The mixture A₆B₅ in a one-dimensional trap, with contact forces

Six bosons A of mass 4 and five bosons B of mass 1 move in ℝ, each with p²/2m + ½mx² (ħ = ω = 1). A pair at distance r has V = 0.2δ(r) for AA, V = −0.3δ(r) for AB and V = 0 for BB. E is the ground-state energy.

Bounds, including those on the pairs' levels, are rounded outwards (lower ones down, upper ones up). The gap and percentages come from the printed numbers.

The total mass is 24 + 5 = 29. Post's identity makes H − 1/2 a sum of pair terms ½wp² + ½kr² + V, with k = mm′/29 and w = (m + m′)²/(29mm′). For gδ(r) the lowest level is η√(wk), where 2Γ(¾ − η/2)/Γ(¼ − η/2) = −γ and γ = g/(w³k)^¼.
pair | number | k | w | √(wk) | γ | η | level ≥
AA | 15 | 16/29 | 4/29 | 0.27586 | 1.0253 | 0.89935 | 0.2480
AB | 30 | 4/29 | 25/116 | 0.1724 | −1.5563 | −1.1238 | −0.1938
BB | 10 | 1/29 | 4/29 | 0.06897 | 0 | 0.5000 | 0.0344
So E ≥ 0.5 + 15 × 0.2480 − 30 × 0.1938 + 10 × 0.0344 = −1.2500.

The internal kinetic energy of A₆ and B₅ can be reshared, since any normalized mix of pᵢ − P/N, pⱼ − P′/N′ and two species' relative momentum is conjugate to r, with P and P′ their total momenta. A share s from N bosons of total mass M gives like pairs w = 4s/M, and n unlike pairs √w = Σ√(s(N − 1)²/Mn) + √((M + M′)²/29MM′n). A gives 0.388 (was 24/29) to AA and 0.612 (was 5/29) to AB; B gives 0.984 (was 24/29) to AB and 0.016 (was 5/29) to BB (20 ms to optimize).
pair | w, rounded down | √(wk) | γ | η | level ≥
AA | 0.388 × 1/6 ≥ 0.064666 | 0.1889 | 1.8096 | 1.0563 | 0.1995
AB | [√(0.612 × 5/144) + √(0.984 × 8/75) + √(29/3600)]² ≥ 0.31304 | 0.2078 | −1.1763 | −0.5622 | −0.1169
BB | 0.016 × 4/5 ≥ 0.012800 | 0.02101 | 0 | 0.5000 | 0.0105
Now E ≥ 0.5 + 15 × 0.1995 − 30 × 0.1169 + 10 × 0.0105 = 0.0905.

From above take exp(−½Σar²), with a = 0.36 for AA, 0.31 for AB and 0.045 for BB. A pair has ⟨r²⟩ = (1/2)R and ⟨δ⟩ = 1/√(πR), where R is its resistance in a network of conductances a. Modes within A have stiffness 6 × 0.36 + 5 × 0.31 = 3.71 and within B have stiffness 6 × 0.31 + 5 × 0.045 = 2.085. Energies are rounded up.
pair | R | (1/4)a(1/m + 1/m′) | (1/4)kR | ⟨V⟩ | all such pairs
AA | 2/3.71 ≈ 0.5391 | 0.0450 | 0.0744 | 0.1537 | 4.0965
AB | (5/6)/3.71 + (4/5)/2.085 + 1/9.300 ≈ 0.7158 | 0.0969 | 0.0247 | −0.2000 | −2.3520
BB | 2/2.085 ≈ 0.9592 | 0.0225 | 0.0083 | 0 | 0.3080
With the centre of mass, E ≤ 2.5525.

So 0.0905 ≤ E ≤ 2.5525. The gap 2.4620 is 30% of the trial state's Σ|⟨V⟩| = 8.31, and resharing closed 35% of Post's. Gaussians of the unrounded widths overshoot the reshared levels by totals of 0.8788 for AA, 1.5278 for AB and 0.0114 for BB, leaving 0.0440 for the trial state's extra kinetic energy and rounding. Attraction wins, as E is below the free 5.5.

Changing only AB gives:
V for AB | A's share to AB | Post | reshared | upper
0.3δ(r) | 0.21 | 9.808 | 9.817 | 11.529
−0.15δ(r) | 0.379 | 4.045 | 4.250 | 5.308
−0.6δ(r) | 0.856 | −20.363 | −12.591 | −4.698